The magnetization curve of the spin-1 XXZ bond-alternating chain

Each cell n ∈ ℤ has spins aₙ and bₙ of length 1 (ħ = 1), and

H = H₀ − h Sᶻ_total, with H₀ = Σₙ [aˣₙbˣₙ + aʸₙbʸₙ + 3 aᶻₙbᶻₙ + 0.25 (bˣₙaˣₙ₊₁ + bʸₙaʸₙ₊₁) + 0.75 bᶻₙaᶻₙ₊₁].

Bound M, the ground state's Sᶻ per cell, for h ≥ 0.

Bounds on energies, M and h are rounded outwards (lower ones down, upper ones up). Widths come from the printed bounds.

Let e(h) be the ground-state energy per cell. At h = 2.8, the translates of

K = 0.5 (aˣ₁bˣ₁ + aʸ₁bʸ₁) + 0.5 (aˣ₂bˣ₂ + aʸ₂bʸ₂) + 1.25 aᶻ₁bᶻ₁ + 1.75 aᶻ₂bᶻ₂ + 0.25 (bˣ₁aˣ₂ + bʸ₁aʸ₂) + 0.75 bᶻ₁aᶻ₂ − aᶻ₁ − 1.8 aᶻ₂ − 1.25 bᶻ₁ − 1.55 bᶻ₂

add up to H. The cluster also holds a₃, which this operator leaves free but the sectors count. The lowest sectors of K begin at −4.035 for total Sᶻ = −1 (45 states), −4.035 for 0 (51), −4.035 for 1 (45) and −4.034 for 2 (30). So e(2.8) ≥ −4.035.

Below, L ≤ e comes in the same way from clusters of up to six spins, with the best added operator that cancels between translates. These are separate certificates, which are not printed, and L(2.8) = −3.9948 improves on the bound from K. A matrix-product state with ⟨H₀⟩ ≤ ε and magnetization m (both rounded safely) gives e ≤ U = ε − hm, rounded up. Reversing all spins shows that M ≥ 0 for h > 0. A ground state at h is a trial state at h′, so (h′ − h)M ≤ U(h) − L(h′), and the best h′ on each side gives the last column. A cluster certificate proves M = 2 for h > 5.001.

h | ε | m | U | L | proved M
0 | −3.9896 | 0 | −3.9896 | −3.9948 | within ±0.0019
0.4 | −3.9896 | 0 | −3.9896 | −3.9948 | 0 to 0.0022
0.8 | −3.9896 | 0 | −3.9896 | −3.9948 | 0 to 0.0026
1.2 | −3.9896 | 0 | −3.9896 | −3.9948 | 0 to 0.0033
1.6 | −3.9896 | 0 | −3.9896 | −3.9948 | 0 to 0.0044
2 | −3.9896 | 0 | −3.9896 | −3.9948 | 0 to 0.0065
2.4 | −3.9896 | 0 | −3.9896 | −3.9948 | 0 to 0.013
2.8 | −3.9896 | 0 | −3.9896 | −3.9948 | 0 to 0.24
3.2 | −1.5551 | 0.7865 | −4.0719 | −4.084 | 0.19 to 0.99
3.6 | −0.8633 | 1 | −4.4633 | −4.4676 | 0.948 to 1.011
4 | −0.8633 | 1 | −4.8633 | −4.8676 | 0.98 to 1.21
4.4 | 0.5131 | 1.3256 | −5.3195 | −5.344 | 1.12 to 1.50
4.8 | 1.8107 | 1.6071 | −5.9033 | −5.917 | 1.39 to 1.87
5.2 | 3.75 | 2 | −6.65 | −6.65 | 2

The trial energy −3.9896 exceeds L(2.8) by at most 0.0052, so M ≤ 0.0052/(2.8 − h) below 2.8. For 0 < h ≤ 2.1, this keeps M within 0 to 0.0075. The trial state at h = 0 has, averaged over n, ⟨aˣₙbˣₙ + aʸₙbʸₙ⟩ = −0.476, ⟨aᶻₙbᶻₙ⟩ = −0.945, ⟨bˣₙaˣₙ₊₁ + bʸₙaʸₙ₊₁⟩ = −0.080 and ⟨bᶻₙaᶻₙ₊₁⟩ = −0.877.

The trial energy −0.8633 − h exceeds L(3.2) by at most 0.0207 and L(4) by at most 0.0043, so 1 − 0.0207/(h − 3.2) ≤ M ≤ 1 + 0.0043/(4 − h) in between. For 3.7 ≤ h ≤ 3.9, this keeps M within 0.958 to 1.043, where 1 is 1/2 of saturation. The trial state at h = 3.6 has, averaged over n, ⟨aᶻₙ⟩ = 0.500, ⟨bᶻₙ⟩ = 0.500, ⟨aˣₙbˣₙ + aʸₙbʸₙ⟩ = −0.959, ⟨aᶻₙbᶻₙ⟩ = 0.006, ⟨bˣₙaˣₙ₊₁ + bʸₙaʸₙ₊₁⟩ = −0.317 and ⟨bᶻₙaᶻₙ₊₁⟩ = 0.209.

At h = 1.6, the rows 0 and 2.8 give (−3.9948 + 3.9896)/1.6 ≤ M ≤ (−3.9896 + 3.9948)/1.2. That interval depends on the cluster (a run of sites in the order a₁, b₁, a₂, …) as follows. The row a₁…a₃ beats the −4.035 of K on the same cluster, because K has only simple weights and no other added operator.

best of up to three clusters of each length, by the sum of both L | L(0) | L(2.8) | M(1.6) | width, as a part of saturation | time
a₁b₁a₂ | −4.025 | −4.171 | 0 to 0.16 | 8.0% | 0.06 s
b₁…a₃ | −4.019 | −4.02 | 0 to 0.026 | 1.3% | 0.1 s
a₁…a₃ | −3.9949 | −3.9952 | 0 to 0.0047 | 0.24% | 0.4 s
first table (up to 6 spins) | −3.9948 | −3.9948 | 0 to 0.0044 | 0.22% | 2 s

The rounded table can't prove an exactly flat plateau, but it limits how wide one can be. A state of magnetization M has ⟨H₀⟩ ≥ L + hM for every row of the first table. To be a ground state it must lie at or below every trial energy, which is possible only between the fields listed here for chosen values of M.

M | ⟨H₀⟩ ≥ | lowest h | highest h
0 | −3.9948 | 0 | (−1.5551 + 3.9948)/0.7865 ≤ 3.11
1 | −0.8676 | (−0.8676 + 1.5551)/(1 − 0.7865) ≥ 3.22 | (0.5131 + 0.8676)/(1.3256 − 1) ≤ 4.25